Three strictly correlated electrons in a dot of 15 squares

In the continuous plane, the density ρ is constant on unit squares, listed with their lowest corners: A (1,0) 0.1, B (2,0) 0.1, C (3,0) 0.1, D (0,1) 0.1, E (1,1) 0.2, F (2,1) 0.1, G (3,1) 0.1, H (0,2) 0.2, J (1,2) 0.3, K (2,2) 0.2, L (3,2) 0.1, M (1,3) 0.7, P (2,3) 0.3, Q (3,3) 0.1, R (1,4) 0.3. Pairs at distance d repel with w = 1/d. V is the least mean repulsion of any plan, a joint distribution of the 3 positions with density ρ.

Bounds on V are rounded outwards (lower ones down, upper ones up). Gaps come from the printed numbers.

With ∫rρ = (5.7, 8.1) and ∫r²ρ = 39.20, the mean d² of a pair is at most (39.20 − 98.1/3) = 6.50, which would need a fixed centre of mass. As w is falling and convex in d², V ≥ 1.176.

A plan on cell centres becomes a continuous one, with the same distances, when all particles slide together across their cells. This one gives V ≤ 1.535:
probability | cells | d² | repulsion, rounded
0.1 | AKM | 5, 9, 2 | 0.447 + 0.333 + 0.707 = 1.487
0.1 | BMP | 10, 9, 1 | 0.316 + 0.333 + 1.000 = 1.649
0.1 | CJR | 8, 20, 4 | 0.354 + 0.224 + 0.500 = 1.078
0.1 | DKM | 5, 5, 2 | 0.447 + 0.447 + 0.707 = 1.601
0.1 | EMP | 4, 5, 1 | 0.500 + 0.447 + 1.000 = 1.947
0.1 | EMQ | 4, 8, 4 | 0.500 + 0.354 + 0.500 = 1.354
0.1 | FHM | 5, 5, 2 | 0.447 + 0.447 + 0.707 = 1.601
0.1 | GJR | 5, 13, 4 | 0.447 + 0.277 + 0.500 = 1.224
0.1 | HLM | 9, 2, 5 | 0.333 + 0.707 + 0.447 = 1.487
0.1 | JPR | 2, 4, 2 | 0.707 + 0.500 + 0.707 = 1.914

For a lower bound, take any plan and round each coordinate up or down at random, independently and without bias, to a mesh of spacing h. That adds a variance of h²/6 on average, so if w″ ≤ κ the repulsion rises by at most κh²/6 for each pair and axis, or κh² in all. Lowering 1/d to (3c² − d²)/(2c³) for d < c makes κ = 2/c³. Whatever the plan, each cell's weight goes equally to its corners, giving node occupations m. So for any potential u on the nodes, the rounded plan costs at least the mesh bound, Σmu + min(repulsion − Σu), minimized over all their configurations. For h = 1 and c = 2.3, with an optimal u rounded:
y = 0, x = 1, 2, 3, 4: m = 0.025, 0.05, 0.05, 0.025; u = 0.081, 0.115, 0.081, 0
y = 1, x = 0, 1, 2, 3, 4: m = 0.025, 0.1, 0.125, 0.1, 0.05; u = 0.155, 0.292, 0.35, 0.24, 0.118
y = 2, x = 0, 1, 2, 3, 4: m = 0.075, 0.2, 0.2, 0.125, 0.05; u = 0.293, 0.54, 0.598, 0.458, 0.211
y = 3, x = 0, 1, 2, 3, 4: m = 0.05, 0.3, 0.375, 0.175, 0.05; u = 0.369, 0.617, 0.697, 0.515, 0.254
y = 4, x = 1, 2, 3, 4: m = 0.25, 0.325, 0.1, 0.025; u = 0.517, 0.573, 0.432, 0.209
y = 5, x = 1, 2: m = 0.075, 0.075; u = 0.269, 0.313
Rounded down, Σmu is 1.4112 and the minimum is −0.1909, with particles at (1, 2), (3, 3) and (1, 4).

Finer meshes, with upper bounds from sliding plans across cells of side h (the best of which stands for V in gap/V), give
h | nodes | c | mesh bound | κh², rounded up | V ≥ | V ≤ | gap/V | time
1 | 25 | 2.3 | 1.220 | 0.165 | 1.055 | 1.535 | 35% | 0.02 s
1/2 | 79 | 1.9 | 1.312 | 0.073 | 1.239 | 1.403 | 12% | 0.08 s
1/3 | 163 | 1.8 | 1.334 | 0.039 | 1.295 | 1.386 | 6.6% | 0.4 s
1/4 | 277 | 1.7 | 1.349 | 0.026 | 1.323 | 1.381 | 4.2% | 2 s

Averages over the finest plan (uncertified):
one electron in | the others' centre | nearest neighbour
A, around (1.5, 0.5) | (1.8, 3.4) | 2.6
B, around (2.5, 0.5) | (1.7, 3.4) | 2.7
C, around (3.5, 0.5) | (1.6, 3.2) | 2.9
D, around (0.5, 1.5) | (2.2, 3.1) | 2.3
E, around (1.5, 1.5) | (2.0, 3.6) | 1.9
F, around (2.5, 1.5) | (1.6, 3.8) | 2.0
G, around (3.5, 1.5) | (1.4, 3.1) | 2.5
H, around (0.5, 2.5) | (2.4, 2.7) | 1.8
J, around (1.5, 2.5) | (2.5, 2.7) | 1.6
K, around (2.5, 2.5) | (1.1, 2.7) | 1.7
L, around (3.5, 2.5) | (1.3, 2.9) | 2.1
M, around (1.5, 3.5) | (2.1, 2.3) | 1.7
P, around (2.5, 3.5) | (1.6, 2.2) | 1.6
Q, around (3.5, 3.5) | (1.5, 2.7) | 2.1
R, around (1.5, 4.5) | (2.0, 2.1) | 1.7